12 + 6 unequal charges on the sphere S² with the logarithmic repulsion −ln r

18 classical particles lie on the unit sphere in ℝ³: 12 of kind A with charge q = 1 and 6 of kind B with charge q = 10. A pair at chord distance r has the energy qq′ times −ln r. Enclose the lowest total energy E₀.

Bounds are rounded outwards (lower ones down, upper ones up). Unless stated otherwise, gaps come from the printed bounds.

With t = x·y = 1 − r²/2, two unit charges have f(t) = −½ ln(2 − 2t). The zonal polynomials of S² are P₁ = t, P₂ = (3t² − 1)/2, P₃ = (5t³ − 3t)/2, P₄ = (35t⁴ − 30t² + 3)/8, … By the addition theorem, Σ_ij z_i z_j P_k(t_ij) ≥ 0 for any weights z.

First take z = q. Then any h = Σ c_k P_k ≤ f with c₁, c₂, … ≥ 0 gives E₀ ≥ [5184c₀ − 612h(1)]/2, as Σq = 72 and Σq² = 612. That is the Delsarte–Yudin problem for M = 144/17 ≈ 8.471 equal particles. If their low multipoles vanished, a particle's partners would have Σ t^j = M⟨t^j⟩ − 1, with the uniform average ⟨t^j⟩, that is −1, 1.8235, −1, 0.6941, … The best h of degree m touches f at the nodes t of their Gauss or Radau rule, with weights w, and proves 306 Σ w f. The table uses the unrounded t and w.
m | t (w) | f(t) | lower bound
1 | −0.134 (7.47) | −0.4094 | −936
2 | −1 (1.73), 0.127 (5.74) | −0.6931, −0.2785 | −856.3
3 | −0.708 (3.04), 0.260 (4.43) | −0.6141, −0.1958 | −837.1

A single h touches f at the same t for all pairs, whatever their charges. Instead give pairs of the kinds a and b their own h_ab = c_ab + Σ G_k[a, b] P_k ≤ f. If the matrices G_k are positive semidefinite, each multipole term T_k = ½ Σ_ij q_i q_j G_k[a_i, a_j] P_k(t_ij) is nonnegative, and E is a constant plus Σ_pairs qq′(f − h_ab) + Σ T_k. A certificate of degree 4, checked in interval arithmetic, is
h_AA = −0.23979 + 0.6941 P₁ + 0.3333 P₂ + 0.2123 P₃ + 0.1195 P₄
h_AB = −0.24025 + 0.6237 P₁ + 0.2352 P₂ + 0.0854 P₃ + 0.0182 P₄
h_BB = −0.26494 + 0.5605 P₁ + 0.166 P₂ + 0.0369 P₃ + 0.0028 P₄
The G_k pass an exact positivity test, with determinants 4.1×10⁻⁵, 8.8×10⁻⁶, 0.00054, 3.4×10⁻⁶. The constant is qq′c_ab for each pair, less ½q² Σ_k G_k[a, a] for each particle:
E₀ ≥ 66 × (−0.23979) + 720 × (−0.24025) + 1500 × (−0.26494) − 6 × 1.3592 − 300 × 0.7662 = −824.23134.

Semidefinite programs give the best certificates. The middle columns are the dual optimum's nearest shell with at least 0.05 partners, as t (partners), and are uncertified.
degree | A around A | A around B | B around B | lower bound | seconds
1 | 0.093 (11) | −0.039 (12) | −0.189 (5) | −933 | 0.05
2 | 0.459 (10.13) | 0.268 (8.62) | 0.029 (4) | −851.0 | 0.07
4 | 0.808 (6.24) | 0.454 (5.8) | 0.102 (3.52) | −824.17 | 0.1
5 | 0.835 (5.16) | 0.479 (5.65) | 0.093 (3.56) | −822.91 | 0.2
7 | 0.877 (3.48) | 0.539 (4.82) | 0.097 (3.42) | −820.41 | 0.2
12 | 0.904 (1.95) | 0.572 (4.64) | 0.088 (3.3) | −819.668 | 0.4
20 | 0.903 (1.75) | 0.573 (4.86) | 0.088 (3.17) | −819.662 | 0.6

The best of 800 numerical descents (point group C1) has its nearest pairs in these ranges (up to four in a row).
pairs | t (partners) | energy of all such pairs
A around A | 0.91 to 0.89 (1.5), 0.7 to 0.61 (1.17), 0.52 (0.17), 0.35 to 0.24 (1.33) | −13.348
A around B | 0.62 to 0.52 (5), 0.24 to 0.17 (1.17), −0.17 to −0.28 (1), −0.39 to −0.44 (0.5) | −189.995
B around B | 0.14 to 0.06 (2.67), −0.02 (0.33), −0.26 to −0.31 (1), −0.94 to −0.98 (1) | −616.016
So −819.662 ≤ E₀ ≤ −819.359. Relative to the correlation energy (the 377.8 saved over random positions), the gap is 4.7% with a single h of degree 3, and with matrices 30% at degree 1, 8.4% at 2, 1.3% at 4, 0.94% at 5, 0.28% at 7, 0.082% at 12 and 0.080% at 20.

From unrounded values, the last gap comes from T₆ (15%), f − h on AB pairs (14%), T₅ (11%), f − h on BB pairs (11%) and other terms, each no larger (49% in all). In the degree-20 certificate, the top eigenvectors of G₁, G₂, …, times the charges, weight a B 8.74, 6.5, 3.78, 1.16, −0.81, −1.8, −1.73, −0.82 times as much as an A, against the charge ratio 10.